An exciton in a polarizable monolayer

The Rytova–Keldysh attraction with screening length r₀ = 1 is v = ∫₀^∞ e^(−t) dt/√(r² + t²). In excitonic units the relative motion in the continuum plane has H = −½∇² + V, with V = −v. Enclose E, the second level with angular momentum m = 2.

Bounds are rounded outwards (lower ones down, upper ones up), and coefficients so as to lower each tangent and raise the parabola. Gaps and percentages come from the printed numbers.

On radial functions, with measure r dr, H = −½(d²/dr² + (1/r)d/dr) + 2/r² + V. Near 0, v ≈ ln(1.123/r) + r, and far out v ≈ 1/r − 1/r³. Since V ≥ −1/r, the Coulomb level with one node, n = 7/2, gives E ≥ −1²/(2·3.5²) = −2/49. V is convex in 1/r, so it lies above its tangent at r = 12, −0.00104 − 0.981/r. Hence E ≥ −0.00104 − 0.981²/(2·3.5²) ≥ −0.04033. V is concave in r², so it lies below the parabola −0.05984 + 0.00003185r² that touches at r = 25. Its frequency is ω = √0.0000637, so E ≤ −0.05984 + 5ω ≤ −0.01993.

Some values, each from the unrounded v:
r | r·v | V | tangent | parabola
0.5 | 0.592 | −1.18 | −1.96 | −0.0598
2 | 0.881 | −0.441 | −0.492 | −0.0597
4 | 0.955 | −0.239 | −0.246 | −0.0593
9 | 0.989 | −0.110 | −0.110 | −0.0573
10 | 0.991 | −0.0991 | −0.0991 | −0.0567
20 | 0.998 | −0.0499 | −0.0501 | −0.0471
30 | 0.999 | −0.0333 | −0.0337 | −0.0312
40 | 0.999 | −0.0250 | −0.0256 | −0.00888
90 | 1.00 | −0.0111 | −0.0119 | 0.198

Temple's E ≥ ⟨H⟩ − variance/(ρ − ⟨H⟩) needs a floor ρ under all but two levels of m = 2. The tangent at r = 20, with n = 9/2, gives −0.00024 − 0.9928²/(2·4.5²) ≥ −0.02458. That is used as ρ.

Lehmann's and Ritz's bounds from r² (1 + αr)exp(−αr), with a geometric sequence of α chosen afresh in each row. The moments (uncertified) are Ritz's, and the variance is that of the mixture with the highest Temple bound. Gaps are relative to the binding at the best upper bound.
functions | first α | ratio | ⟨r⟩ | ⟨v⟩ | variance | lower | upper | gap/binding | seconds, given the α
2 | 0.24 | 2 | 17.5 | 0.0748 | 2.1e-5 | −0.0405 | −0.0390 | 0.038 | 0.01
3 | 0.24 | 2 | 17.4 | 0.0760 | 3.4e-6 | −0.03932 | −0.03908 | 0.0061 | 0.01
4 | 0.3 | 1.3 | 16.9 | 0.0770 | 3.4e-6 | −0.03933 | −0.03909 | 0.0061 | 0.01
6 | 0.3 | 1.3 | 17.1 | 0.0764 | 8.6e-7 | −0.039149 | −0.039116 | 8.4e-4 | 0.02
9 | 0.2 | 1.3 | 17.2 | 0.0759 | 1.9e-8 | −0.0391356 | −0.0391343 | 3.3e-5 | 0.02
13 | 0.2 | 1.3 | 17.2 | 0.0759 | 1.6e-9 | −0.039134472 | −0.039134399 | 1.9e-6 | 0.03
18 | 0.2 | 1.2 | 17.2 | 0.0759 | 9.2e-12 | −0.03913441843 | −0.03913441779 | 1.6e-8 | 0.04

So −0.03913441843 ≤ E ≤ −0.03913441779. Half of the variance comes from r < 1.8 with two functions, and from r < 0.16 with 18. Relative to the binding energy, the earlier lower bounds fall short of the best upper one by 4.3% (Coulomb) and 3.1% (tangent). With reduced mass 0.2 and mean permittivity 4.5, the units are 1.19 nm and 269 meV, and the binding is about 10.5 meV.

Some low levels:
m, level | tangent | parabola | lower | upper
0, 1 | −0.715 | −0.333 | −0.549584 | −0.549534
1, 1 | −0.1865 | −0.1151 | −0.173005 | −0.172999
0, 2 | −0.1865 | −0.0542 | −0.133262 | −0.133241
2, 1 | −0.0769 | −0.0542 | −0.075194 | −0.075193
1, 2 | −0.0769 | −0.0309 | −0.069392 | −0.069391
0, 3 | −0.0769 | −0.01993 | −0.058449 | −0.058349
So 2p lies at least 0.0397 below 2s, with which 1/r makes it degenerate. The first two s levels' upper bounds give binding energies in the ratio 4.1, against 9 for 1/r.